16 s and d bosons between the U(5) and SU(3) limits: the lowest L = 8 level

In the interacting boson model of a nucleus, 16 bosons occupy one s and five d states. With n_d the number of d bosons, d̃_m = (−1)^m d_(−m) and T_k = [d† × d̃] coupled to rank k,
H = 30 n_d − Q·Q, Q = d†s + s†d̃ − (√7/2) T₂,
in units of the quadrupole strength. Bound E, the lowest energy with angular momentum L = 8.

After allowing for any numerical error, bounds are rounded outwards (lower ones down, upper ones up), and gaps come from the printed numbers. In the pair matrices, diagonal elements are rounded down, and the others away from zero.

Q is a generator of SU(3), and Q·Q = C/2 − 3L(L + 1)/8, with the Casimir C = λ² + μ² + λμ + 3λ + 3μ. So at L = 8, H = f − 0.5 C, with f = 30 n_d + 27, and E is at least the sum of the parts' minima. This L needs n_d ≥ 4, so f ≥ 147. With C ≤ 32·35 (at λ = 32, μ = 0), E ≥ 147 − 560 ≥ −413.00.

H is also a sum over 120 pairs, once one-body terms are shared among 15 partners. On the pair states (s², d²) of spin 0, (sd, d²) of spin 2 and d² of spin 4, the pair Hamiltonian, rounded so that its lowest eigenvalues can only fall, is [−0.6667, −4.4722; −4.4722, 0.1333], [−0.5167, 3.7417; 3.7417, 4.3833] and 2.6333, with lowest eigenvalues ≥ −4.7568, −2.5392 and 2.6333. So E ≥ 120·(−4.7568) ≥ −570.82. Fixing ⟨L·L⟩ = 72 gives −283.78. That optimum is no state, since its unrounded moments give ⟨|d†s − s†d̃|²⟩ ≈ −255 and ⟨T₃·T₃⟩ ≈ −31.

Squares of one-body operators can't be negative, so they can be subtracted from H first, as can any multiple of L·L − 72, which vanishes in this sector. The best choice, rounded, is O₁†·O₁ + 0.574 (L·L − 72), with O₁ = −0.29 d†s + 0.41 s†d̃ + 0.08 (√7/2) T₂. The pair matrices become [−0.3784, −3.9404; −3.9404, 6.8602], [−0.6941, 3.7237; 3.7237, 7.6934] and −2.1038, with lowest eigenvalues ≥ −2.1095, −2.1087 and −2.1038. So E ≥ 120·(−2.1095) ≥ −253.14. Unrounded, the bound is −252.98. Reoptimized, it falls to −260.82 without the squares of rank 2, while any other one kind can be left out to these digits.

The lowest L = 8 states of the three symmetry limits, and diagonalization (602 states), give upper bounds. The relaxations' moments are uncertified.
source | bound on E | ⟨n_d⟩ | ⟨n_d²⟩ | ⟨Q·Q⟩
U(5) vibrator | ≤ −52.99 | 4.00 | 16.00 | 173.00
O(6) γ-soft rotor | ≤ −103.10 | 7.88 | 65.74 | 339.58
SU(3) rotor | ≤ −211.70 | 10.71 | 118.09 | 533.00
diagonalization | ≤ −246.84 | 8.31 | 72.60 | 496.05
with squares (40 ms) | ≥ −252.98 | 7.79 | 74.58 | 486.76
pairs and L·L (30 ms) | ≥ −283.78 | 5.95 | 95.26 | 462.39
So −252.98 ≤ E ≤ −246.84, with the lower bound from the unrounded squares, which aren't printed. Relative to the quadrupole energy 496.05, the gaps are 33% for the separate Casimirs, 7.4% for pairs with ⟨L·L⟩ fixed and 1.2% with squares. Those last two fix only the mean of L·L, and mixing 3/44 of the true L = 32 level into the L = 0 one meets that at the energy (3/44)·316.00 + (41/44)·(−291.37) ≈ −249.96, which no positivity condition could exclude.

Two lower bounds and the upper bound, for even L up to 8:
L | Casimirs | with squares | E ≤
0 | −560.00 | −294.30 | −291.37
2 | −527.75 | −290.86 | −287.62
4 | −492.50 | −282.83 | −278.89
6 | −454.25 | −270.21 | −265.27
8 | −413.00 | −252.98 | −246.84
E(2) − E(0) lies between 0.51 and 6.68, and the ratio [E(4) − E(0)]/[E(2) − E(0)] between 1.71 and 24.48.